Random isotopes in a harmonic body-centred cubic lattice: the zero-point energy

Atoms of mass 1 on an infinite body-centred cubic lattice move in three dimensions. A spring along the unit vector d costs ½K(d·(x_i − x_j))², with K = 1 to first neighbours (4 springs per atom). Independently, with probability 2/3, each atom has its mass multiplied by 1/2.
Bound the quantum ground-state energy per atom, e, with ħ = 1.

Bounds and ranges, including those in percent, are rounded outwards (lower ends down, upper ends up). Gaps and other percentages come from the printed bounds.

Let ξ = 1 or 2 be the factor on an atom's inverse mass, so that ξ_k = ⟨ξᵏ⟩ = 5/3, 3, 17/3, 11. With D the force-constant matrix in mass-weighted coordinates, e = ½ tr √D per atom. This is 2.28693 to 2.28990 if every ξ = 1, and 3.23421 to 3.23841 if every ξ = 2. It is jointly concave in the ξ's and, as a trace norm, jointly convex in their square roots. By Jensen's inequality, the uniform crystal with ξ = 5/3 gives e ≤ 2.9563, and that with ξ = 1.628 ≤ ⟨√ξ⟩² gives e ≥ 2.9179. The latter is also the energy of two pure domains, up to rounding, and in that form e ≥ 1/3 × 2.28693 + 2/3 × 3.23421 ≥ 2.9184.

At most μ₀ = 3 modes per atom can have ω > 0. The moments μ_k = tr Dᵏ per atom are sums over closed walks on the atoms. Staying has the matrix weight Σ K ddᵀ/m, and stepping along a spring −K ddᵀ/m. Using one atom j times brings a factor ξ_j:
μ₁ = 8ξ₁ = 40/3
μ₂ = (64/3)ξ₂ + 8ξ₁² = 776/9
μ₃ = (512/9)ξ₃ + 64ξ₁ξ₂ = 17344/27
μ₄ = (4096/27)ξ₄ + (2048/9)ξ₁ξ₃ + (1096/9)ξ₂² + (80/3)ξ₁²ξ₂ + (32/27)ξ₁⁴ = 11252648/2187

Now 2e sums ω over the modes, and μ_k sums ω²ᵏ. By Hölder's inequality, e ≤ ½√(μ₀μ₁) ≤ 3.1623 and e ≥ ½√(μ₁³/μ₂) ≥ 2.6216. Polynomials that are nonnegative for ω ≥ 0 and have no odd power beyond ω, summed over the modes, do better:
(ω − 1.5)²(ω − 3)²(ω² + 9ω + 24.75) = ω⁶ − 27ω⁴ + 379.6875ω² − 820.125ω + 501.1875 ≥ 0, so 1640.25e ≤ 501.1875μ₀ + 379.6875μ₁ − 27μ₂ + μ₃, or e ≤ 2.9755.
ω(ω − 2)²(ω − 3)²(31ω³ + 310ω² + 1111ω + 1500) = 31ω⁸ − 842ω⁶ + 8623ω⁴ − 50004ω² + 54000ω ≥ 0, so 108000e ≥ 50004μ₁ − 8623μ₂ + 842μ₃ − 31μ₄, or e ≥ 2.8203.

Such polynomials with n double roots need the moments up to μ_2n, and the best roots are Gauss nodes. The moments are exact, from an expansion in the fluctuations of ξ with the listed number of terms.
n | μ_2n/μ_(2n−1) | terms | e ≥ | e ≤ | gap/upper bound | seconds from n − 1 to n
2 | 8.01 | 1872 | 2.828 | 2.970 | 4.8% | 0.01
3 | 8.62 | 20080 | 2.882 | 2.941 | 2.0% | 0.06
4 | 8.95 | 201408 | 2.9029 | 2.9322 | 1.0% | 0.7
5 | 9.16 | 1936304 | 2.9117 | 2.9288 | 0.58% | 8
The moments haven't caught up with the lower bound from uniform crystals, and 2.9184 ≤ e ≤ 2.9288.

The random mixture lies at most 0.36% above two pure domains. At other probabilities, with n = 4 or the domains for the lower bound:
probability | μ₁ | μ₂ | e ≥ | e ≤ | excess over domains
0.1 | 8.8 | 2806/75 | 2.3816 (domains) | 2.3928 | at most 0.47%
0.25 | 10 | 299/6 | 2.5237 (domains) | 2.5370 | at most 0.53%
0.5 | 12 | 214/3 | 2.7605 (domains) | 2.7748 | at most 0.52%
0.75 | 14 | 563/6 | 2.9973 (domains) | 3.0105 | at most 0.44%
0.9 | 15.2 | 8086/75 | 3.1394 (domains) | 3.1510 | at most 0.37%